Frustrating spins 1/2 and 1 on a 10-site fragment of the face-centred cubic lattice

Sites 1, 4, 7, 8, 9, 10 have spin s = 1; sites 2, 3, 5, 6 have spin s = 1/2. H = Σ J Sᵢ·Sⱼ over 13 bonds:
J = 2 on 1–4
J = 1 on 1–2, 1–3, 2–7, 2–9, 3–8, 3–10, 4–5, 4–6
J = x on 2–4, 3–4, 7–9, 8–10
As x rises from 0, bound the first point x* at which the ground state's total spin changes.

Bounds are rounded outwards (lower ones down, upper ones up), and the intercepts and slopes of the states' lines are rounded up. Percentages come from the printed bounds.

Write H = A + xB. For x ≤ 0, Lieb–Mattis applies to the sublattices {1,5…10} and {2,3,4}, of spins 5×1 + 2×1/2 = 6 and 2×1/2 + 1 = 2, so S = 4. Let E be the lowest energy with S = 4, and F that of the other 8 sectors. Certified diagonalization (0.3 s) gives, at x = 0:
S | multiplets | energy ≥ | slope ⟨B⟩ ≤
0 | 178 | −7.655 | 2.252
1 | 450 | −7.891 | 2.376
2 | 530 | −8.033 | 2.480
3 | 435 | −8.173 | 2.577
4 | 267 | −8.310 | 2.669
5 | 123 | −5.897 | 2.813
6 | 41 | −3.057 | 2.970
7 | 9 | 0.648 | 2.895
The one sector left out has energy ≥ 5.999.

Split B into solvable pieces, with S(…) summing spins:
  S₄·S(2,3) ≥ −1×(1 + 1) = −2
  S₇·S₉ ≥ −1×(1 + 1) = −2; likewise S₈·S₁₀
So B ≥ −2 − 2×2 = −6. By Weyl, F ≥ −8.173 − 6x while E's state at x = 0 gives E ≤ −8.309 + 2.669x, so x* ≥ 0.136/8.669 ≥ 0.0156.

E and F are concave, so they lie above their chords and below their states' lines ⟨A⟩ + x⟨B⟩. The spin holds while one of E's lines is under F's chords, and has changed once one of F's lines is under E's chords. A coarse scan first finds the spin changed at x = 0.5, so start there.
x = 0.5: E ≥ −7.014 with line −8.264 + 2.503x, and F ≥ −7.973 (S = 2) with line −7.218 − 1.508x.
  −8.309 + 2.669x minus F's chord is −0.136 at 0 and 0.9985 at 0.5, so x* ≥ 0.5×0.136/1.1345 ≥ 0.059.
  −7.218 − 1.508x minus E's chord is 1.092 at 0 and −0.958 at 0.5, so x* ≤ 0.5×1.092/2.05 ≤ 0.27.
x = 0.2: E ≥ −7.782 with line −8.303 + 2.613x, and F ≥ −7.663 (S = 3) with line −8.166 + 2.517x.
  [0, 0.2] is safe: at worst, at 0.2, −7.780 < −7.663.
  −8.303 + 2.613x minus F's chord is −0.1174 at 0.2 and 0.9765 at 0.5, so x* ≥ 0.2 + 0.3×0.1174/1.0939 ≥ 0.232.
  −7.218 − 1.508x minus E's chord is 0.2624 at 0.2 and −0.958 at 0.5, so x* ≤ 0.2 + 0.3×0.2624/1.2204 ≤ 0.265.
x = 0.28: E ≥ −7.574 with line −8.297 + 2.587x, and F ≥ −7.652 (S = 2) with line −7.257 − 1.407x.
  −8.297 + 2.587x minus F's chord is −0.1166 at 0.2 and 0.07936 at 0.28, so x* ≥ 0.2 + 0.08×0.1166/0.19596 ≥ 0.247.
  −7.257 − 1.407x minus E's chord is 0.2436 at 0.2 and −0.07696 at 0.28, so x* ≤ 0.2 + 0.08×0.2436/0.32056 ≤ 0.261.
x = 0.255: E ≥ −7.6382 with line −8.2997 + 2.5947x, and F ≥ −7.6259 (S = 3) with line −7.778 + 0.5967x.
  [0.2, 0.255] is safe: at worst, at 0.255, −7.638 < −7.626.
  −8.2997 + 2.5947x minus F's chord is −0.0121515 at 0.255 and 0.078816 at 0.28, so x* ≥ 0.255 + 0.025×0.0121515/0.0909675 ≥ 0.2583.
  −7.257 − 1.407x minus E's chord is 0.022415 at 0.255 and −0.07696 at 0.28, so x* ≤ 0.255 + 0.025×0.022415/0.099375 ≤ 0.2607.
x = 0.262: E ≥ −7.62 with line −8.2991 + 2.5924x, and F ≥ −7.6267 (S = 2) with line −7.2596 − 1.4006x.
  −8.2997 + 2.5947x minus F's chord is −0.0121515 at 0.255 and 0.0068114 at 0.262, so x* ≥ 0.255 + 0.007×0.0121515/0.0189629 ≥ 0.2594.
  −7.2596 − 1.4006x minus E's chord is 0.021447 at 0.255 and −0.0065572 at 0.262, so x* ≤ 0.255 + 0.007×0.021447/0.0280042 ≤ 0.2604.
x = 0.26: E ≥ −7.6252 with line −8.2993 + 2.5931x, and F ≥ −7.6239 (S = 2) with line −7.2598 − 1.3998x.
  [0.255, 0.26] is safe: at worst, at 0.26, −7.625 < −7.624.
  −8.2993 + 2.5931x minus F's chord is −0.001194 at 0.26 and 0.0067922 at 0.262, so x* ≥ 0.26 + 0.002×0.001194/0.0079862 ≥ 0.2602.

So 0.2602 ≤ x* ≤ 0.2604. The width is 0.077% of the lower end, and Weyl's bound reached 6.0% of that end. To first order in x, S = 1 would cross at (−7.891 + 8.31)/(2.669 − 2.376) ≈ 1.43. Classical spins start to cant near 0.250. Further diagonalization finds a ground state with S = 2 at x = 0.261 and 0.5; S = 1 at x = 1 and 1.5; S = 2 at x = 2, 3, 5 and 10.